Testing a bound from the variance for a sextic double well

A particle on the line has H = −d²/dx² + V with V = x⁶/4 + x³ − x/4 (ħ²/2m = 1). E₀ is its lowest energy. The state ψ = φ = e^(−3x²/4) has mean energy η and variance σ². Let C = η − σ. Prove or refute the claim E₀ ≥ C.

Bounds are rounded outwards (lower ones down, upper ones up), and in the proof C is rounded towards E₀. Gaps and percentages come from the rounded numbers as printed.

For ψ = φ = e^(−3x²/4), (H − 1)ψ = (x⁶/4 + x³ − 9x²/4 − x/4 + 1/2)φ. Averaging over the normalized φ², x is Gaussian with mean 0 and variance 1/3, so ⟨x⟩ = 0, ⟨x²⟩ = 1/3, ⟨x³⟩ = 0, ⟨x⁴⟩ = 1/3, ⟨x⁵⟩ = 0, ⟨x⁶⟩ = 5/9, ⟨x⁷⟩ = 0, ⟨x⁸⟩ = 35/27, ⟨x⁹⟩ = 0 and ⟨x¹²⟩ = 385/27. Then
  (ψ, (H − 1)ψ) = ⟨x⁶/4 + x³ − 9x²/4 − x/4 + 1/2⟩ = 5/36 − 3/4 + 1/2 = −1/9
  ‖(H − 1)ψ‖² = ⟨x¹²/16 + x⁹/2 − 9x⁸/8 − x⁷/8 + 5x⁶/4 − 9x⁵/2 + 73x⁴/16 + 17x³/8 − 35x²/16 − x/4 + 1/4⟩ = 385/432 − 35/24 + 25/36 + 73/48 − 35/48 + 1/4 = 505/432
so η = 1 − 1/9 = 8/9 and σ² = 505/432 − (1/9)² = 1499/1296. So C = 8/9 − √(1499/1296) = 8/9 − √1499/36 < −0.18. Some point of the spectrum lies within σ of η, but it need not be the lowest.

For real W(x), integrating ‖ψ′ + Wψ‖² by parts gives H = A†A + U, with A = d/dx + W and U = V + W′ − W². As A†A ≥ 0, E₀ ≥ inf U, and a number lies under U if the difference can be written with no negative term. With W = kx³ + bx + a, U = (1/4 − k²)x⁶ − 2bkx⁴ + (1 − 2ak)x³ + (3k − b²)x² − (2ab + 1/4)x + b − a², and inf U is largest near a = 0.276, b = 0.457 and k = 0.286. For W = x³/4 + x/2 + 3/8,
  W′ = 3x²/4 + 1/2 and W² = x⁶/16 + x⁴/4 + 3x³/16 + x²/4 + 3x/8 + 9/64
  U = 3x⁶/16 − x⁴/4 + 13x³/16 + x²/2 − 5x/8 + 23/64
  U − 1/6 = (x − 1/3)²[(x + 4/3)²[(3/16)(x − 1)² + 127/528] + (9/176)(x + 35/18)²] + (1/64)(x − 55/27)² + 1019/46656 ≥ 0
so E₀ ≥ 1/6 > 0.16. That exceeds C, so the claim is true here.

Upper bound. The mean energy of any trial state is at least E₀. Take ψ = φ = e^(−3(x + 1/3)²/4), so that ψ′/φ = −3x/2 − 1/2. Averaging over the normalized φ², x is Gaussian with mean −1/3 and variance 1/3, so ⟨x⟩ = −1/3, ⟨x²⟩ = 4/9, ⟨x³⟩ = −10/27 and ⟨x⁶⟩ = 856/729. Then
  kinetic = ⟨9x²/4 + 3x/2 + 1/4⟩ = 1 − 1/2 + 1/4 = 3/4
  potential = ⟨x⁶/4 + x³ − x/4⟩ = 214/729 − 10/27 + 1/12 = 19/2916
and E₀ ≤ 3/4 + 19/2916 = 1103/1458 < 0.76.

So 0.16 ≤ E₀ ≤ 0.76, a gap of 46% of the zero-point energy (1.31). Numerically (uncertified) E₀ ≈ 0.624. On the same scale the lower bound misses it by 35%, and the upper by 10%. C ≈ −0.187 lies below the numerical E₀ by 62% of that scale. The next level is near 2.73, against η ≈ 0.889.